Is there a complete gap above band 2 of a hexagonal lattice with plane group p6?

An atom in the infinite continuum has H = −∇² + V with

V = 1.5 [cos x + cos y + cos(x − y)] − 0.8 [cos(2x − y) + cos(x − 2y) + cos(x + y)] + [cos(3x − 2y) + cos(2x + y) + cos(x − 3y)].

The coordinates are the phases bᵢ·r of the cell's reciprocal basis, so ∇² = ∂x² + ∂x∂y + ∂y², with energies in units of ħ²b₁²/2m. Reciprocal vectors G = (h, j) have integer entries, and |G|² = h² + hj + j². Bound Δ = min E₃(k) − max E₂(k), over the whole Brillouin zone of the primitive cell.

Bounds are rounded outwards (lower ones down, upper ones up), and squared distances are rounded up. Percentages and bounds on Δ come from the printed numbers, unless marked “before rounding” or “by slope”.

Term by term V ≥ −(1.5×3 + 0.8×3 + 1×3) = −9.9, and subdividing the cell proves V ≥ v = −6.16. Treated as separate oscillators (uncertified), the wells give Δ ≈ 4.5.

well at (in units of π) | per primitive cell | V | curvatures κ | quanta √(2κ) | lowest level
(2/3, 4/3) | 2 | −6.15 | 9.98, 9.98 | 4.47, 4.47 | −1.68

Symmetry and time reversal leave 1/6 of the zone, a triangle with corners Γ = (0, 0), K′ = (2/3, −1/3) and K = (1/3, 1/3), where |k|² ≤ 1/3. Plane waves up to a cutoff give upper bounds. On the rest H(k) ≥ d(G) = (|G| − |k|max)² − 6.16. If every d exceeds −0.1, subtracting Σ V|G⟩⟨G|V/(d + 0.1) over them (Schur) gives a lower matrix, whose levels below −0.1 are lower bounds at every k. Where a coarse search puts the edges, the two matrices give:

G² up to | waves | least d | E₂ at Γ | E₃ at K′
3 | 13 | (√4 − 0.577)² − 6.16 ≈ −4.1 | ≤ −1.34, no lower bound | ≤ 0.27, no lower bound
4 | 19 | (√7 − 0.577)² − 6.16 ≈ −1.9 | ≤ −2.01, no lower bound | ≤ 0.11, no lower bound
13 | 55 | (√16 − 0.577)² − 6.16 ≈ 5.6 | [−2.389, −2.356] | [−0.274, −0.220]
27 | 97 | (√28 − 0.577)² − 6.16 ≈ 16.1 | [−2.3691, −2.3678] | [−0.2458, −0.2441]
49 | 187 | (√52 − 0.577)² − 6.16 ≈ 37.9 | [−2.36850, −2.36849] | [−0.24522, −0.24521]

With 187 waves, the symmetry points and corners show that Δ ≤ −0.24 + 2.37 = 2.13:

k | levels for V = 0 | lower bands, roughly | E₂ | E₃
Γ | 0, 1 (×6) | −2.5 | [−2.37, −2.36] | [−0.24, −0.23]
M = (1/2, 0) | 1/4 (×2), 3/4 (×2) | −2.4 | [−2.41, −2.40] | [−0.24, −0.23]
K′ | 1/3 (×3) | −2.4 | [−2.43, −2.42] | [−0.25, −0.24]

In between, use that H(k) − |k|² is affine in k. Cut the domain into six cells and freeze the two lowest states of each centre. Their top Ritz value is at least E₂ and convex in k, so the corners prove E₂ ≤ −2.33:

corners | top Ritz value there
Γ, (1/3, −1/6), (1/6, 1/6) | −2.33, −2.35, −2.35
(1/6, 1/6), (1/3, −1/6), (1/3, 1/12) | −2.36, −2.35, −2.38
(1/6, 1/6), (1/3, 1/12), K | −2.37, −2.38, −2.39
(1/3, −1/6), (1/2, 0), (1/3, 1/12) | −2.35, −2.39, −2.38
(1/3, −1/6), K′, (1/2, 0) | −2.35, −2.39, −2.37
(1/3, 1/12), (1/2, 0), K | −2.39, −2.38, −2.39

For E₃, cut the domain afresh, and in each cell add to the lower matrix a large multiple of the projector on the centre's two lowest states. That has rank two, so the least eigenvalue μ is still at most E₃. For any point c, μ − |k − c|² is concave in k, so its least value at the corners bounds the whole cell. With rounded entries this gives E₃ ≥ −0.30:

corners | μ there | c | squared distance to c | least difference
Γ, (1/3, −1/6), (1/6, 1/6) | −0.27, −0.26, −0.25 | (0.15, −0.02) | 0.02, 0.03, 0.04 | −0.29
(1/6, 1/6), (1/3, −1/6), (1/3, 1/12) | −0.26, −0.27, −0.25 | (0.26, −0.02) | 0.03, 0.02, 0.03 | −0.29
(1/6, 1/6), (1/3, 1/12), K | −0.25, −0.25, −0.26 | (0.26, 0.26) | 0.03, 0.03, 0.02 | −0.28
(1/3, −1/6), (1/2, 0), (1/3, 1/12) | −0.27, −0.25, −0.25 | (0.4, −0.1) | 0.02, 0.03, 0.03 | −0.29
(1/3, −1/6), K′, (1/2, 0) | −0.25, −0.27, −0.26 | (0.54, −0.19) | 0.04, 0.02, 0.04 | −0.30
(1/3, 1/12), (1/2, 0), K | −0.25, −0.26, −0.27 | (0.41, 0.19) | 0.03, 0.03, 0.02 | −0.29

Conversely, E₂ ≥ −2.3684958 at Γ and E₃ ≤ −0.2452156 at K, so Δ ≤ 2.1232802. The slack is the distance to that, as a share of its size. Now bisect the worst cell repeatedly, each half keeping its parent's bound if that is better. Here the corner values and distances aren't rounded. For comparison, the last column uses only that √(E + 6.16) has slope at most 1 in k, with at least as many cells.

cells | max E₂ ≤ | min E₃ ≥ | Δ ≥ | slack | time | Δ ≥, by slope
1 + 1 | −2.23 | −0.43 | 1.80 | 15% | 30 ms | −0.77
6 + 6 | −2.334 | −0.284 | 2.050 | 3.5% | 0.2 s | 0.62
24 + 24 | −2.367 | −0.255 | 2.112 | 0.53% | 0.8 s | 1.37
100 + 100 | −2.36849 | −0.24565 | 2.12284 | 0.021% | 3.4 s | 1.74
100 + 400 | −2.3684937 | −0.2452190 | 2.1232747 | 0.00026% | 12 s | 1.93

So 2.1232747 ≤ Δ ≤ 2.1232802, and the gap is complete. Before rounding, the cutoff's uncertainty in the two levels behind the upper bound makes up nearly all of this interval. Discarding the cells whose bounds rule them out puts the maximum within 0.019 of Γ and the minimum within 0.024 of K, up to symmetry, so the gap is indirect. The oscillator estimate is about 2.1 times the gap.

The same proof at other depths gives:

V scaled by | max E₂ | min E₃ | Δ
0.25 | [0.33, 0.34] | [0.57, 0.59] | [0.23, 0.26]
0.5 | [−0.49, −0.48] | [0.49, 0.50] | [0.97, 0.99]
0.75 | [−1.40, −1.39] | [0.17, 0.18] | [1.56, 1.58]
1 | [−2.3684958, −2.3684937] | [−0.2452190, −0.2452156] | [2.1232747, 2.1232802]